Two electrons in a triple well, in one dimension

Two electrons (ħ = m = 1) move in the continuum on the whole line, in the potential v(x) = −4.5/cosh²(x + 2.5) − 4/cosh²(x) − 4.5/cosh²(x − 2.5). They have the softened Coulomb repulsion w(r) = 0.5/√(r² + 1). E is the lowest singlet, and E′ the lowest triplet.

Bounds, including those on v, orbital energies and Onsager's cost, are rounded outwards (lower ones down, upper ones up). Tabulated gaps come from the printed numbers.

Cutting the line at ±6 with Neumann conditions can only lower E, and v ≥ −0.017 outside. With one or two electrons out there, their repulsion dropped and the rest bounded as below, the energy is at least −3.483 − 0.017 = −3.500 or −2 × 0.017 = −0.034. So a lower bound for |x| < 6 holds on the whole line, up to −3.500.

Inside the cuts, orbitals 1 to 3 have energies of at least −3.483, −3.423, −3.124. Dropping w gives E ≥ −2 × 3.483 = −6.966.

Onsager: w is positive definite, so the two electrons with countercharges 0.7, 0.5 and 0.7 at −2.5, 0 and 2.5 have energy ≥ 0, self-terms included. In place of their repulsion, v gains 0.7w(|x + 2.5|) + 0.5w(|x|) + 0.7w(|x − 2.5|), at a cost of ½(2 + 0.7² + 0.5² + 0.7²)w(0) + 0.7w(2.5) + 0.49w(5) ≤ 0.986. The new levels inside the cuts give E ≥ −2 × 2.995 − 0.986 = −6.976, worse than dropping w.

A preliminary trial state gives E ≤ −6.79. Bazley's inequality w ≥ P[P(w + c)⁻¹P]⁻¹P − c holds for any projection P and shift c > 0. If P keeps the orbital products with energy under the cutoff −6.79 + c, all others stay at or above −6.79, and a finite matrix gives the bound. For the orbitals (1,1) alone, ⟨w⟩ ≈ 0.254 would become 1/2.421 − 0.2 ≈ 0.213 at c = 0.2. The cutoff −6.59 keeps (1,1), (1,2), (1,3) and (2,2), where 1/(w + 0.2) ≈ [[2.421, 0, 0.113, −0.662], [0, 1.802, 0, 0], [0.113, 0, 2.174, −0.480], [−0.662, 0, −0.480, 2.457]]. From unrounded entries and orbital energies, H becomes [[−6.719, 0, 0.004, 0.121], [0, −6.550, 0, 0], [0.004, 0, −6.326, 0.095], [0.121, 0, 0.095, −6.587]], which gives −6.796. The final trial state's main configurations in the first eight orbitals have these uncertified weights.
orbitals | energy | in that matrix's lowest state | in the final trial state
(1,1) | −2 × 3.483 = −6.966 | 0.7063 | 0.6996
(2,2) | −2 × 3.423 = −6.846 | 0.2835 | 0.2891
(1,3) | −3.483 − 3.124 = −6.607 | 0.0102 | 0.0109
(3,3) | −2 × 3.124 = −6.248 | left out | 0.0003
all others | – | under 0.0005 | 0.0001

Rayleigh–Ritz with walls at ±6 gives upper bounds, and gaps are relative to w's effect, 0.171.
c | cutoff | Neumann states | lower | upper | gap | time
0.2 | −6.59 | 4 | −6.7954 | −6.7942 | 0.70% | 90 ms
2 | −4.79 | 11 | −6.794605 | −6.794555 | 0.029% | 90 ms
5 | −1.79 | 35 | −6.7945888 | −6.7945826 | 0.0036% | 0.10 s
At the fixed cutoff −4.79, c = 0.1 gives −6.794817, c = 1 gives −6.794640, c = 2 gives −6.794605 and c = 2.2 gives only the omitted states' −4.79 − 2.2 = −6.99. Altogether −6.7945888 ≤ E ≤ −6.7945826. Even without w, the enclosures of the orbital energies would leave a gap of 2.7×10⁻⁶.

The same method encloses the other state.
state | bound without w (inside the cuts) | main orbitals and weight | lower | upper | minus E
lowest triplet | −6.906 | (1,2), 99% | −6.783971 | −6.783957 | [0.0106116, 0.0106318]

Other repulsions give:
w | E | E′ − E
0.05/√(r² + 1) | [−6.94113, −6.94111] | [0.04862, 0.04866]
0.125/√(r² + 1) | [−6.90963, −6.90962] | [0.03566, 0.03568]
0.25/√(r² + 1) | [−6.86595, −6.86593] | [0.02241, 0.02245]
0.75/√(r² + 1) | [−6.73170, −6.73169] | [0.00581, 0.00583]